10 repelling beads joined by 11 springs

Classical beads a to j move in three dimensions. Each of the springs ab, ai, bc, cd, cj, de, ef, ej, fg, gh, hi has the energy r²/2, and each of the 45 pairs of beads adds 1/r, r being their distance. Springs can cross. Enclose the lowest energy E₀.

Bounds are rounded outwards (lower ones down, upper ones up), the best c down, and energies in other dimensions up. Gaps come from the printed bounds.

For any w > 0, 1/r ≥ m(w) − wr²/2 with m = (3/2)w^(1/3), and equality at w = 1/r³. Giving each pair a weight w leaves Σ m(w) plus a quadratic form in the positions, with the matrix Ω = L − L(w), where L is the springs' graph Laplacian and L(w) that of the weights. So Ω ⪰ 0 proves E₀ ≥ Σ m(w).

Equal weights. The degrees are 2, 2, 3, 2, 3, 2, 2, 2, 2, 2, and det(λ − L) = λ(λ − 2)²(λ − 4)(λ² − 4λ + 2)(λ⁴ − 10λ³ + 32λ² − 36λ + 10). Its lowest nonzero root, 0.4071, must cover the eigenvalue 10w of L(w), so w = 0.04071 and E₀ ≥ 23.22.

Paths. There are 11, 12, 11, 11 pairs at graph distances D = 1, 2, 3, 4. Try w = c/D³. By Cauchy–Schwarz a pair's r² is at most D times the sum of r² along a shortest path, so it loads each spring there by c/D², shared equally among such paths. The loads, divided by c, are
bc ef: 1 + 3/4 + 4/9 + 5/16 = 2.5069
ab fg: 1 + 2/4 + 4/9 + 5/16 = 2.2569
ai gh: 1 + 2/4 + 3/9 + 5/16 = 2.1458
hi: 1 + 2/4 + 3/9 + 4/16 = 2.0833
cd cj de ej: 1 + 2/4 + 2/9 + (5/2)/16 = 1.8785
Loads up to 1 keep Ω ⪰ 0, so c ≈ 0.3989. The unrounded c gives m ≈ 1.1042, 0.5521, 0.3681, 0.2760 and E₀ ≥ 25.85. Testing Ω directly allows c = 0.5023, for 27.92.

Free weights. E is convex in the Gram matrix of the beads, so its minimum in 9 dimensions is easy to find, and its unrounded distances give the best w, here rounded down.
pairs | D | r | w | m
ab fg | 1 | 1.362 | 0.396 | 1.1015
ai gh | 1 | 1.328 | 0.426 | 1.1287
bc ef | 1 | 1.464 | 0.318 | 1.0238
cd cj de ej | 1 | 1.262 | 0.497 | 1.1882
hi | 1 | 1.319 | 0.435 | 1.1365
ac eg | 2 | 2.677 | 0.0521 | 0.5602
ah gi | 2 | 2.459 | 0.0672 | 0.6098
bd bj df fj | 2 | 2.528 | 0.0619 | 0.5934
bi fh | 2 | 2.516 | 0.0627 | 0.5959
ce | 2 | 1.916 | 0.142 | 0.7826
dj | 2 | 1.354 | 0.402 | 1.1070
ad aj dg gj | 3 | 3.528 | 0.0227 | 0.4247
ag | 3 | 3.245 | 0.0292 | 0.4619
be cf | 3 | 2.970 | 0.0381 | 0.5047
bh fi | 3 | 3.306 | 0.0276 | 0.4533
ci eh | 3 | 3.522 | 0.0228 | 0.4253
ae cg | 4 | 3.659 | 0.0204 | 0.4099
af bg | 4 | 3.627 | 0.0209 | 0.4132
bf | 4 | 3.484 | 0.0236 | 0.4303
ch ei | 4 | 3.864 | 0.0173 | 0.3879
dh di hj ij | 4 | 4.084 | 0.0146 | 0.3666
Ω has the diagonal 0.943, 0.989, 1.395, 0.406, 1.395, 0.989, 0.943, 0.912, 0.912, 0.406, and exact elimination finds only the positive pivots 0.943, 0.602, 0.694, 0.139, 0.235, 0.163, 0.107, 0.007, 0.0009. So E₀ ≥ 29.438. Weights of 14 digits (<0.01 s) give 29.455000, and with the best of 150 descents in 3D,
29.455000 ≤ E₀ ≤ 29.455001.

Relative to the upper bound, the gap is 21% with equal weights, 12% with paths, 5.2% with the best c and under 0.0001% with free weights. The relaxed optimum spans 3 dimensions (numerically), with Σx² = 22.7, 14.0, 0.917 along its principal axes. The best energies found in 1D (39.8096) and in 2D (29.7237) obey the same bound.